The monomer–dimer gas on the NiAs net

The infinite NiAs net has sites A, B, C and D in each cell (r₁,r₂,r₃). The bonds are A–B, A–B(1,0,0), A–B(0,1,0), A–D(0,0,−1), A–D(1,0,−1), A–D(0,1,−1), B–C, B–C(1,0,0), B–C(0,1,0), C–D, C–D(−1,0,0), C–D(0,−1,0) and their translates, where a bare letter means cell 0. Dimers cover bonds, no two sharing a site, with activity z = 1. Bound the pressure p = lim (ln Z)/N per site.

Bounds are rounded outwards (lower ones down, upper ones up). Gaps and percentages come from the printed numbers.

By Heilmann–Lieb the matching polynomial's roots are real, with squares x ≤ 4(6 − 1) = 20. So p is the mean of g(x) = ½ ln(1 + x), whose derivatives alternate in sign. By Godsil, ⟨xᵏ⟩ counts closed walks of length 2k on the tree of self-avoiding paths.

From A or C, the paths of 1, 2, … steps number 6, 30, 150, 726, 3534, and the closed walks of 2, 4, … steps 6, 6² + 6×5 = 66, 6³ + 2×6×30 + 6×5² + 150 = 876, then 12762 and 196596.
From B or D, the paths of 1, 2, … steps number 6, 30, 150, 726, 3534, and the closed walks of 2, 4, … steps 6, 6² + 6×5 = 66, 6³ + 2×6×30 + 6×5² + 150 = 876, then 12762 and 196596.
With twelve rings of 4 bonds per cell, the mean first departs from that on the tree of all non-reversing paths at k = 4: 12786 − 8×12/4 = 12762.

For k = 0, 1, …, the moments mₖ = ⟨xᵏ⟩ begin 1, 6, 66, 876, 12762, 196596, 3143316, 51610656. The means of (20 − x)xᵏ begin 14, 54, 444, 4758, 58644, 788604.

A Gauss, Radau or Lobatto rule replaces the spectrum by a few weighted nodes with the same moments up to order K, fixing none, one or both ends of x's range as nodes. The others are the roots of a polynomial that is orthogonal under the weight which vanishes at those ends. The rule integrates a Hermite interpolant of g, whose remainder has one sign, so rules with a node at 0 give lower bounds and the others upper bounds.
K = 1: Lobatto gives (7/10) g(0) + (3/10) g(20), so p ≥ 0.456.
   Gauss gives g(6), so p ≤ 0.973.
K = 2: Radau gives (5/11) g(0) + (6/11) g(11), so p ≥ 0.677.
   Radau gives (98/113) g(27/7) + (15/113) g(20) ≈ 0.6853 + 0.2021, so p ≤ 0.888.
K = 3: Lobatto gives (55/148) g(0) + 0.5576 g(74/9) + (15/212) g(20) ≈ 0 + 0.619 + 0.108, so p ≥ 0.727.
   Gauss, from the roots of x² − 16x + 30, gives 0.6715 g(8 − √34) + 0.3285 g(8 + √34) ≈ 0.3873 + 0.4429, so p ≤ 0.831.
K = 4: Radau, from the roots of 25x² − 521x + 2081, gives (605/2081) g(0) + 0.49277 g(5.3865) + 0.21650 g(15.454) ≈ 0 + 0.457 + 0.303, so p ≥ 0.760.
   Radau, from the roots of 25x² − 323x + 453, gives 0.5842 g(1.601) + 0.37443 g(11.32) + (5/121) g(20) ≈ 0.2792 + 0.4701 + 0.0629, so p ≤ 0.813.
K = 5: Lobatto, from the roots of 1661x² − 29284x + 94427, gives 0.25317 g(0) + 0.45588 g(4.248) + 0.26529 g(13.38) + 0.025659 g(20) ≈ 0 + 0.3779 + 0.3536 + 0.0391, so p ≥ 0.770.
   Gauss, from the roots of 605x³ − 15570x² + 97749x − 88854, gives 0.4846 g(1.090) + 0.3639 g(8.181) + 0.1515 g(16.46) ≈ 0.179 + 0.403 + 0.217, so p ≤ 0.799.
K = 6: Radau, from the roots of 14809x³ − 452351x² + 3877174x − 8104411, gives 0.2127 g(0) + 0.3994 g(3.094) + 0.27643 g(10.331) + 0.11147 g(17.120) ≈ 0 + 0.281 + 0.336 + 0.161, so p ≥ 0.778.
   Radau, from the roots of 239063x³ − 5368847x² + 28501378x − 20912007, gives 0.43420 g(0.8711) + 0.35406 g(6.783) + 0.19527 g(14.80) + 0.016466 g(20) ≈ 0.1360 + 0.3633 + 0.2695 + 0.0251, so p ≤ 0.794.

Gaps are relative to the last row's midpoint, p ≈ 0.786, and K = 9 is skipped.
K | p ≥ | p ≤ | gap/p
6 | 0.778 | 0.794 | 2.0%
7 | 0.7813 | 0.7900 | 1.1%
8 | 0.7835 | 0.7885 | 0.64%
10 | 0.7851 | 0.7868 | 0.22%
11 | 0.78544 | 0.78640 | 0.12%
These rules and 11 exact moments took 3 s. The Mayer series begins 3 − 33/2 + 146 − 6381/4 ≈ −1463, with growing terms. At K = 8, knowing only x ≤ 40 gives p ≤ 0.7894, and having no ceiling p ≤ 0.7900, which multiply the gap by 1.2 and 1.3.

The covered share of the sites is ρ = ⟨zx/(1 + zx)⟩. Its derivatives in x alternate too, and the rules without the top node are Padé approximants. These are the first few.
ρ ≤ 6z/(1 + 6z) ≤ 0.8572
ρ ≥ 6z/(1 + 11z) = 0.5000
ρ ≤ (6z + 30z²)/(1 + 16z + 30z²) ≤ 0.7660
ρ ≥ (150z + 1476z²)/(25 + 521z + 2081z²) ≥ 0.6189
ρ ≤ (3630z + 53490z² + 88854z³)/(605 + 15570z + 97749z² + 88854z³) ≤ 0.7199
K = 11 gives 0.6815 ≤ ρ ≤ 0.6869. The Bethe approximation, which ignores rings, gives p ≈ 0.78499, and that lies 0.057% of p below the lower bound. As z → ∞, the upper rule for ½⟨ln x⟩ puts the entropy of close-packed dimers at most 0.5349 per site, where the Brègman–Kahn–Lovász bound ln(6!)/12 is 0.5483.